Exactly solvable pieces for the mixed-spin (5/2, 1/2) Heisenberg model on the triangle-decorated face-centred cubic lattice, J = (1, 1)

Spins 5/2 (A sites) and 1/2 (B sites) sit on the infinite face-centred cubic lattice with an extra site joined to both ends of every bond. Its 3D cell has seven sites (A, B1 to B6), and A(1,0,0) is A shifted by (1,0,0) cells. Each cell's 18 bonds form two symmetry classes:
class 1, J₁ = 1: A–A(1,0,0), A–A(0,1,0), A–A(0,0,1), A–A(1,−1,0), A–A(1,0,1), A–A(0,1,1) (original bonds, making a connected net)
class 2, J₂ = 1: A–B1, A–B1(0,−1,−1), A–B2, A–B2(0,−1,0), A–B3, A–B3(−1,0,−1), A–B4, A–B4(−1,1,0), A–B5, A–B5(0,0,1), A–B6, A–B6(1,0,0) (making a connected net)
H = Σ J Sᵢ·Sⱼ counts each bond once, with ħ = 1. Bound the ground-state energy per site, e.

Decimal bounds are rounded outwards (lower ones down, upper ones up). Gaps and percentages come from the printed numbers.

Let cₖ be the mean of ⟨S·S⟩ over class k. The classes have 6/7 and 12/7 bonds per site, so e = (6/7)c₁ + (12/7)c₂. An operator inequality on a small piece, averaged over its symmetry copies, constrains c₁ and c₂ in any state. Minimizing e under such constraints gives a lower bound. A piece's sites are numbered as listed, and a sum of spins shares its letter with its quantum number.

Single bonds allow −35/4 ≤ c₁ ≤ 25/4 for spins 5/2 and 5/2 and −7/4 ≤ c₂ ≤ 5/4 for spins 1/2 and 5/2, so e ≥ −21/2, with the optimum c = (−35/4, −7/4).

Stars.
(a) On the twelve-arm star {A, B1, B2, B3, B4, B5, B6, B2(0,−1,0), B5(0,0,1), B6(1,0,0), B1(0,−1,−1), B3(−1,0,−1), B4(−1,1,0)}, K = S₂+…+S₁₃ and T = S₁+K give S₁·K = (1/2)T(T+1) − (1/2)K(K+1) − 35/8, with minimum −35/2 at (K, T) = (6, 7/2) (next −15 at (5, 5/2), then −13 at (6, 9/2)). Its twelve bonds of class 2 give 12c₂ ≥ −35/2, which the last optimum's −21 violates.
(b) On the 24-arm star {A, B1, B2, B3, B4, B5, B6, B2(0,−1,0), B5(0,0,1), B6(1,0,0), B1(0,−1,−1), B3(−1,0,−1), B4(−1,1,0), A(1,0,0), A(−1,0,0), A(0,1,0), A(0,−1,0), A(0,0,1), A(0,0,−1), A(1,−1,0), A(−1,1,0), A(1,0,1), A(−1,0,−1), A(0,1,1), A(0,−1,−1)}, K = S₂+…+S₂₅ and T = S₁+K give S₁·K = (1/2)T(T+1) − (1/2)K(K+1) − 35/8, with minimum −185/2 at (K, T) = (36, 67/2) (next −90 at (35, 65/2), then −175/2 at (34, 63/2)). Its twelve class-1 and twelve class-2 bonds give 12c₁ + 12c₂ ≥ −185/2, which the last optimum's −126 violates.
By (a) and (b), e = (1/14)(12c₂) + (1/14)(12c₁ + 12c₂) ≥ −5/4 − 185/28 = −55/7, now at c = (−25/4, −35/24).

Simplices.
(c) On the tetrahedron {A, A(1,0,0), A(0,1,0), A(0,0,−1)}, T = S₁+S₂+S₃+S₄ gives S₁·S₂ + S₁·S₃ + S₁·S₄ + S₂·S₃ + S₂·S₄ + S₃·S₄ = (1/2)T(T+1) − 35/2, with minimum −35/2 at T = 0 (next −33/2 at 1, then −29/2 at 2). Its six bonds of class 1 give 6c₁ ≥ −35/2, which the last optimum's −75/2 violates.
By (a) and (c), e = (1/7)(12c₂) + (1/7)(6c₁) ≥ −5/2 − 5/2 = −5, now at c = (−35/12, −35/24).

Complete multipartite pieces gain nothing, as c = (−35/12, −35/24) still satisfies all 5 inequalities kept for these pieces, which aren't listed here.

Pieces with weighted inner bonds.
(d) On the triangle {B1, A, A(0,1,1)}, K = S₂+S₃ and T = S₁+K give 6S₁·K + S₂·S₃ = 3T(T+1) − (5/2)K(K+1) − 11, with minimum −59/4 at (K, T) = (2, 3/2) and (3, 5/2) (next −55/4 at (1, 1/2) and (4, 7/2), then −47/4 at (5, 9/2)). Its bonds 2–3 (class 1) and 1–2, 1–3 (class 2), counted with their weights, give c₁ + 12c₂ ≥ −59/4, which the last optimum's −245/12 violates.
(e) On the 5-site piece {A, A(1,0,0), B6(1,0,0), A(0,1,0), A(0,0,−1)}, K = S₁+S₂, L = S₄+S₅, M = S₃+L and T = K+M give 12K·M + 13S₄·S₅ + 13S₁·S₂ = 6T(T+1) − 6M(M+1) + (13/2)L(L+1) + (1/2)K(K+1) − 455/2, with minimum −467/2 at (K, L, M, T) = (2, 2, 5/2, 1/2) and (3, 3, 7/2, 1/2) (next −463/2 at (1, 1, 3/2, 1/2) and (4, 4, 9/2, 1/2)). Its bonds 1–2, 1–4, 1–5, 2–4, 2–5, 4–5 (class 1) and 1–3, 2–3 (class 2), counted with their weights, give 74c₁ + 24c₂ ≥ −467/2, which the last optimum's −1505/6 violates.
By (d) and (e), e = (31/252)(c₁ + 12c₂) + (5/504)(74c₁ + 24c₂) ≥ −1829/1008 − 2335/1008 = −347/84, now at c = (−17/6, −143/144).

Trial states give upper bounds.
Point the spins in a plane, with A at 0°, B1 at 105°, B2 at 225°, B3 at 150°, B4 at 240°, B5 at 135°, B6 at 270°, and turn them by 195°, 90° and 105° per cell along the three axes. Then c₁ = (25/24)cos 60° + (25/24)cos 90° + (25/12)cos 105° + (25/12)cos 165° and c₂ = (5/24)cos 90° + (5/24)cos 105° + (5/24)cos 120° + (5/12)cos 135° + (5/24)cos 150°, so e ≤ −2.8259.
Put B4 and B5 down and A, B1, B2, B3 and B6 up, reversing with each step along the first or second axis. Then 4 of 6 and 8 of 12 bonds are antiparallel, so c = (−25/12, −5/12) and e ≤ −5/2 = −2.5.
On each antiparallel bond, with i up and j down, now apply exp(−2iθ SˣᵢSʸⱼ), and write s = sin θ, u = cos θ. These gates commute, and a partner of spin S shortens a site's mean spin by u^(2S). Summing 2S over a site's partners gives m = 48 (A), 5 (B1, B2, B3, B6) and 10 (B4, B5). With g = uᵐ⁻¹, a gated bond's ⟨S·S⟩ is multiplied by gᵢgⱼ + s(gᵢ + gⱼ), and any other's by u^(2S) for each partner that its ends don't share:
  c₁ = (25/12)u⁵⁴ − (25/6)u⁹⁴ − (25/3)su⁴⁷
  c₂ = (5/12)u⁴³ − (5/12)u⁵¹ − (5/12)u⁵⁶ − (5/12)su⁴ − (5/12)su⁹ − (5/6)su⁴⁷
At s = 0.03, c ≈ (−2.2055, −0.4542) and e ≤ −2.6690.

Each row keeps the pieces above it, except in the last column. Gaps run from the exact fractions above to the −2.8259 of the coplanar state, relative to its magnitude.
pieces added | inequalities kept for these pieces (the strongest for each left side) | e ≥ | gap | e ≥ from these and single bonds
single bonds | 4 | −10.5000 | 272% | −10.5000
stars | 3 | −7.8572 | 178% | −7.8572
simplices | 2 | −5.0000 | 77% | −5.5000
complete multipartite pieces | 5 | −5.0000 | 77% | −6.6429
pieces with weighted inner bonds | 76 | −4.1310 | 46% | −4.1310
The last column also rests on:
  8c₁ ≥ −34, from equal weights on the square pyramid {A(1,0,0), A, A(1,1,1), A(0,1,0), A(1,0,1)}
  for simplices, e = (12/7)c₂ + (1/7)(6c₁) ≥ −3 − 5/2 = −11/2
  for complete multipartite pieces, e = (12/7)c₂ + (3/28)(8c₁) ≥ −3 − 51/14 = −93/14
Of the inequalities kept in all rows together, 80 aren't printed above, as no bound in the table needs them.

So −4.1310 ≤ e ≤ −2.8259. The coplanar state, with c ≈ (−2.0307, −0.6331), leaves slack 5.1221 in (d) and 68.0338 in (e). Multiplied by 31/252 and 5/504, that is 48% and 52% of the gap of 1.3051. With e ≤ −2.8259, single bonds and the lettered inequalities force −2.917 ≤ c₁ ≤ −1.006; −1.146 ≤ c₂ ≤ −0.190.

Varying J₂ alone also uses:
  47c₁ ≥ −545/4, from weights 5 (1–2, 3–4, 5–6) and 4 (1–3, 1–4, 1–5, 1–6, 2–3, 2–4, 2–5, 2–6) on the 6-site piece {A, A(1,0,0), A(0,1,0), A(0,0,−1), A(1,−1,0), A(1,0,1)}
  61c₁ + 10c₂ ≥ −735/4, from weights 7 (1–2, 4–5, 6–7) and 5 (1–3, 1–4, 1–5, 1–6, 1–7, 2–3, 2–4, 2–5, 2–6, 2–7) on the 7-site piece {A, A(1,0,0), B6(1,0,0), A(0,1,0), A(0,0,−1), A(1,−1,0), A(1,0,1)}
The bound is then a broken line:
J₂ | optimal c | e ≥
0 to 5/61 | (−545/188, −65/94) | −1635/658 − (390/329)J₂
5/61 to 6/37 | (−2075/724, −323/362) | −6225/2534 − (1938/1267)J₂
6/37 to 2 | (−17/6, −143/144) | −17/7 − (143/84)J₂